Zero-point isotope shift between ⁷⁸Se¹⁹F and ⁸⁰Se¹⁹F

The ²Π state of ⁷⁸Se¹⁹F, not rotating and with electron spin ignored, is modelled in cm⁻¹ on the whole line by

H = −3.575895 d²/dx² + V, V = 33650y² − 600y³ + 2200y⁴ − 700y⁵, y = 1 − e⁻ˣ < 1.

Here x = 1.8(r − 1.747) for a bond length r in Å, and the reduced mass 15.27414 u gives the kinetic coefficient K = 3.575895. V was fitted to CCSD(T)/def2-TZVPP energies from 1.56 to 2.08 Å (rms error 1 cm⁻¹ about its unrounded minimum) and made to keep a single well outside that range; the rounded numbers define H.

For ⁸⁰Se¹⁹F (reduced mass 15.34942 u) V is the same and K = 3.558357. With E(K) the lowest eigenvalue, bound Δ = E(3.575895) − E(3.558357), and the rms spread of r in ⁷⁸Se¹⁹F. All claims are about this model, not about experiment.

Bounds, including derived ones and any figure marked "at least", are rounded outwards (lower ones down, upper ones up). Percentages of Δ come from the printed bounds, and ⟨V⟩ is the printed upper bound less the kinetic energy.

Sturm's theorem gives V ≥ 33624(y − 4×10⁻⁵)² − 0.05, a Morse curve, so at each K used below

E(K) ≥ 0.99996√(33624K) − K/4 − 0.05.

This is 345.792 for ⁷⁸Se¹⁹F and 344.945 for ⁸⁰Se¹⁹F. The state exp(−px − be⁻ˣ) has kinetic energy Kp/2. For ⁷⁸Se¹⁹F, p = 96.59 and b = 97.1 give 172.697849 and ⟨V⟩ ≈ 173.451152, so E ≤ 346.149001, with energy variance 0.5776. For ⁸⁰Se¹⁹F, p = 96.79 and b = 97.3 give 172.206687 and ⟨V⟩ ≈ 173.094262, so E ≤ 345.300949, with energy variance 0.6498. From V ≥ 33600y², the next levels are at least 1031.8 and 1029.3. Temple's inequality subtracts 0.5776/685.65 and 0.6498/684.00, leaving the lower bounds 346.148157 and 345.299998.

Subtracting gives 0.49 ≤ Δ ≤ 1.21 with the Morse bound. But H is linear in K, so E(K) is concave, and the slope Δ/0.017538 lies between those of chords reaching a distance h further out on either side, to fictitious masses. Errors in E are then multiplied by 0.017538/h, while curvature costs more as h grows. With h = 0.5, the Morse formula gives E(4.075895) ≥ 369.116 and E(3.058357) ≥ 319.85, so

(369.116 − 346.149001)/0.5 ≤ Δ/0.017538 ≤ (345.300949 − 319.85)/0.5, or 0.805 ≤ Δ ≤ 0.893.

The table repeats this with three grades of bound on E, each also calculated at the fictitious masses. The last multiplies the trial state by a sextic in y (5 ms per mass), which gives [346.1487132, 346.1487133] and [345.3006288, 345.3006289] for the two real ones.

Δ from | Morse | Temple | Temple, 7 functions
subtraction | [0.49, 1.21] | [0.8472, 0.8491] | [0.8480843, 0.8480845]
h = 2 | [0.74, 1.03] | [0.75, 1.03] | [0.75, 1.03]
h = 0.5 | [0.805, 0.893] | [0.819, 0.882] | [0.819, 0.882]
h = 0.1 | [0.77, 0.92] | [0.841, 0.856] | [0.841, 0.856]
h = 0.04 | [0.68, 1.01] | [0.8443, 0.8520] | [0.8446, 0.8516]
h = 0.007 | [−0.1, 1.8] | [0.8444, 0.8520] | [0.8466, 0.8496]

With the Morse bound, chords at h = 0.5 narrow the width from 85% of Δ to 10%. With Temple's, subtraction (0.22% of Δ) beats the best chords (0.90%, at h = 0.007). With 7 functions, subtraction (2.4×10⁻⁵% of Δ) beats the best chords (0.35%, at h = 0.007). The table's best ends give 0.8480843 ≤ Δ ≤ 0.8480845 cm⁻¹. The harmonic rule √33650·(√3.575895 − √3.558357) = 0.851694 is too high by at least 0.0036; less the Morse term 0.017538/4 it is 0.847310, too low by at least 0.00077.

The slope dE/dK is ⟨−d²/dx²⟩. Chords to K = 3.575895 ± 0.004, with 11 functions, put it between 48.2837 and 48.311, so Heisenberg's inequality gives Var x ≥ 1/(4·48.311). In the other direction, the sum rule Σₙ(Eₙ − E₀)|x₀ₙ|² = 3.575895 gives Var x ≤ 3.575895/(E₁ − E₀). From V ≥ 33700y² − 5, E₂ ≥ 1708, and Lehmann's method with 10 functions proves E₁ − E₀ ≥ 687.113. Dividing by the scale 1.8 Å⁻¹, the rms spread of r in ⁷⁸Se¹⁹F lies in [3.996, 4.008] pm. A grid solution has 4.002 pm, with 0.54% of the sum rule beyond n = 1 (both uncertified). The harmonic value 3.98853 pm is too low by at least 0.0074 pm.

Gaps and ratios use the printed bounds unless stated. Intermediate decimals and uncertified values are each rounded from full precision.